Three Coulomb attractions of strengths 2, 1 and 4 between masses 1, 2 and 6

In the 3D continuum (ħ = 1), three particles with masses 1, 2 and 6 have
H = p₁²/2 + p₂²/4 + p₃²/12 − 2/r₁₂ − 1/r₁₃ − 4/r₂₃.
E is the bottom of the spectrum at zero total momentum.

Final and intermediate bounds are rounded outwards (lower ones down, upper ones up), with their coefficients rounded in the safe direction and the minima after the result to the nearest. Gaps come from the printed bounds.

1. Pairs. If the momentum k is conjugate to a separation r, then ak² − g/r is a hydrogen atom, so at least −g²/(4a). A sum of such terms is at least the sum of their minima. If each particle splits its kinetic energy equally among its pairs, they get a = 3/8, 7/24, 1/6, and E ≥ −(4/(3/8) + 1/(7/24) + 16/(1/6))/4 = −578/21 ≥ −27.53.

2. Pairs at zero total momentum. Each of these momenta is conjugate to its pair's separation, and is squared using p₁ + p₂ + p₃ = 0:
k₁₂ = 0.9p₁ − p₂/10, k₁₂² = 0.9p₁² + p₂²/10 − 0.09p₃²
k₁₃ = 0.9p₁ − p₃/10, k₁₃² = 0.9p₁² − 0.09p₂² + p₃²/10
k₂₃ = 0.7p₂ − 0.3p₃, k₂₃² = −0.21p₁² + 0.7p₂² + 0.3p₃²
The kinetic energy is at least 0.409k₁₂² + 0.22k₁₃² + 0.327k₂₃², term by term:
p₁²: 0.9·0.409 + 0.9·0.22 − 0.21·0.327 ≤ 1/2
p₂²: 0.1·0.409 − 0.09·0.22 + 0.7·0.327 = 1/4
p₃²: −0.09·0.409 + 0.1·0.22 + 0.3·0.327 ≤ 1/12
So E ≥ −(4/0.409 + 1/0.22 + 16/0.327)/4 ≥ −15.82.

3. Local energy. The positive ψ = exp(−4r₁₂/3 − 6r₁₃/7 − 6r₂₃) cancels every 1/r, and by Barta's inequality E is at least the least value of
Hψ/ψ = −4/3 − 3/7 − 12 − (8/7)·cos θ₁ − 4·cos θ₂ − (6/7)·cos θ₃,
where θᵢ is the triangle's angle at i. With unit vectors eᵢ along the opposite sides, taken round the triangle, Σ wᵢ cos θᵢ = w₁w₂w₃(Σ 1/wᵢ² − |Σ eᵢ/wᵢ|²)/2. Here that vector's length is at least 7/6 − 1/4 − 7/8 ≥ 0, so the cosine terms are largest on a line with particle 3 in the middle, where they give 4 + 8/7 − 6/7 = 30/7. So E ≥ −18.05.

4. A trial state. Any state's mean energy bounds E from above. Put r₁₂ = x + y, r₁₃ = x + z, r₂₃ = y + z, with volume r₁₂r₁₃r₂₃ dx dy dz. For the weight exp(−αx − βy − γz), let Π = αβγ. In units of 1/Π³, the overlap (the integral of 1) is 2(α + β + γ)(αβ + αγ + βγ) − 4Π, and the integral of 1/r₁₂ is 2α²β² + (α + β + γ)Π. By parts, ψ = e^(−F) has ⟨p²⟩ = ⟨∇²F⟩/2. Take ψ = exp(−r₁₂ − 3r₁₃/2 − 6r₂₃).
ψ² has (α, β, γ) = (5, 14, 15), Π = 1050 and overlap 2·34·355 − 4·1050 = 19940. 1/r₁₂ gives 2·70² + 35700 = 45500, 1/r₁₃ gives 2·75² + 35700 = 46950 and 1/r₂₃ gives 2·210² + 35700 = 123900.
Then p₁² gives 45500 + (3/2)·46950 = 115925, p₂² gives 45500 + 6·123900 = 788900 and p₃² gives (3/2)·46950 + 6·123900 = 813825. The kinetic energy is (1/2)·115925 + (1/4)·788900 + (1/12)·813825 = 1292025/4 and the net attraction is 2·45500 + 46950 + 4·123900 = 633550.
Multiplying the exponents by λ gives ⟨H⟩ ≤ 16.199λ² − 31.772λ. At λ ≈ 0.9807, E ≤ −31.772²/(4·16.199) ≤ −15.57.

Result: −15.82 ≤ E ≤ −15.57. Relative to the trial state's total binding, 15.57, the gaps are 76.8% (equal shares), 1.6% (tuned shares) and 15.9% (local energy). A large basis gives −15.60 (uncertified), 0.22 above the lower bound and 0.03 below the upper.

Since ⟨k²⟩ ≥ ⟨1/r⟩², step 2 also shows that the true ground state has Σ a(⟨1/r⟩ − g/(2a))² ≤ 15.82 − 15.57 = 0.25. Hence
⟨1/r₁₂⟩ lies within √(0.25/0.409) of 2/(2·0.409), so between 1.66 and 3.23; the trial state has 2.24.
⟨1/r₁₃⟩ lies within √(0.25/0.22) of 1/(2·0.22), so between 1.20 and 3.34; the trial state has 2.31.
⟨1/r₂₃⟩ lies within √(0.25/0.327) of 4/(2·0.327), so between 5.24 and 7.00; the trial state has 6.09.

Second case. Three particles with masses 1, 2 and 6 have
H = p₁²/2 + p₂²/4 + p₃²/12 − 2/r₁₂ − 3/r₁₃ − 6/r₂₃.

1. Pairs. If each particle splits its kinetic energy equally among its pairs, they get a = 3/8, 7/24, 1/6, and E ≥ −(4/(3/8) + 9/(7/24) + 36/(1/6))/4 = −1352/21 ≥ −64.39.

2. Pairs at zero total momentum.
k₁₂ = 7p₁/8 − p₂/8, k₁₂² = 7p₁²/8 + p₂²/8 − 7p₃²/64
k₁₃ = 0.94p₁ − 0.06p₃, k₁₃² = 0.94p₁² − 0.0564p₂² + 0.06p₃²
k₂₃ = 0.73p₂ − 0.27p₃, k₂₃² = −0.1971p₁² + 0.73p₂² + 0.27p₃²
The kinetic energy is at least 0.25k₁₂² + 0.367k₁₃² + 0.328k₂₃², term by term:
p₁²: (7/8)·0.25 + 0.94·0.367 − 0.1971·0.328 ≤ 1/2
p₂²: (1/8)·0.25 − 0.0564·0.367 + 0.73·0.328 ≤ 1/4
p₃²: −(7/64)·0.25 + 0.06·0.367 + 0.27·0.328 ≤ 1/12
So E ≥ −(4/0.25 + 9/0.367 + 36/0.328)/4 ≥ −37.57.

3. Local energy. The positive ψ = exp(−4r₁₂/3 − 18r₁₃/7 − 9r₂₃) cancels every 1/r, and by Barta's inequality E is at least the least value of
Hψ/ψ = −4/3 − 27/7 − 27 − (24/7)·cos θ₁ − 6·cos θ₂ − (27/7)·cos θ₃,
where θᵢ is the triangle's angle at i. Dropping the square leaves (6·(27/7)/(24/7) + 6·(24/7)/(27/7) + (27/7)·(24/7)/6)/2 = 8401/1176. So E ≥ −39.34.

4. A trial state. Take ψ = exp(−r₁₂/2 − 3r₁₃/2 − 9r₂₃/2).
ψ² has (α, β, γ) = (4, 10, 12), Π = 480 and overlap 2·26·208 − 4·480 = 8896. 1/r₁₂ gives 2·40² + 12480 = 15680, 1/r₁₃ gives 2·48² + 12480 = 17088 and 1/r₂₃ gives 2·120² + 12480 = 41280.
Then p₁² gives (1/2)·15680 + (3/2)·17088 = 33472, p₂² gives (1/2)·15680 + (9/2)·41280 = 193600 and p₃² gives (3/2)·17088 + (9/2)·41280 = 211392. The kinetic energy is (1/2)·33472 + (1/4)·193600 + (1/12)·211392 = 82752 and the net attraction is 2·15680 + 3·17088 + 6·41280 = 330304.
Multiplying the exponents by λ gives ⟨H⟩ ≤ 9.3022λ² − 37.129λ. At λ ≈ 1.996, E ≤ −37.129²/(4·9.3022) ≤ −37.04.

Result: −37.57 ≤ E ≤ −37.04. Relative to the trial state's total binding, 37.04, the gaps are 73.8% (equal shares), 1.4% (tuned shares) and 6.2% (local energy). A large basis gives −37.08 (uncertified).

In the trial state at λ = 1.996, ⟨p₁²⟩ ≈ 14.990, ⟨p₂²⟩ ≈ 86.703 and ⟨p₃²⟩ ≈ 94.671. The pair terms of step 2 then average:
12: 0.25·13.599 − 2·3.5181 ≈ −3.64, against the minimum −4.00
13: 0.367·14.881 − 3·3.8340 ≈ −6.04, against the minimum −6.13
23: 0.328·85.900 − 6·9.2620 ≈ −27.40, against the minimum −27.44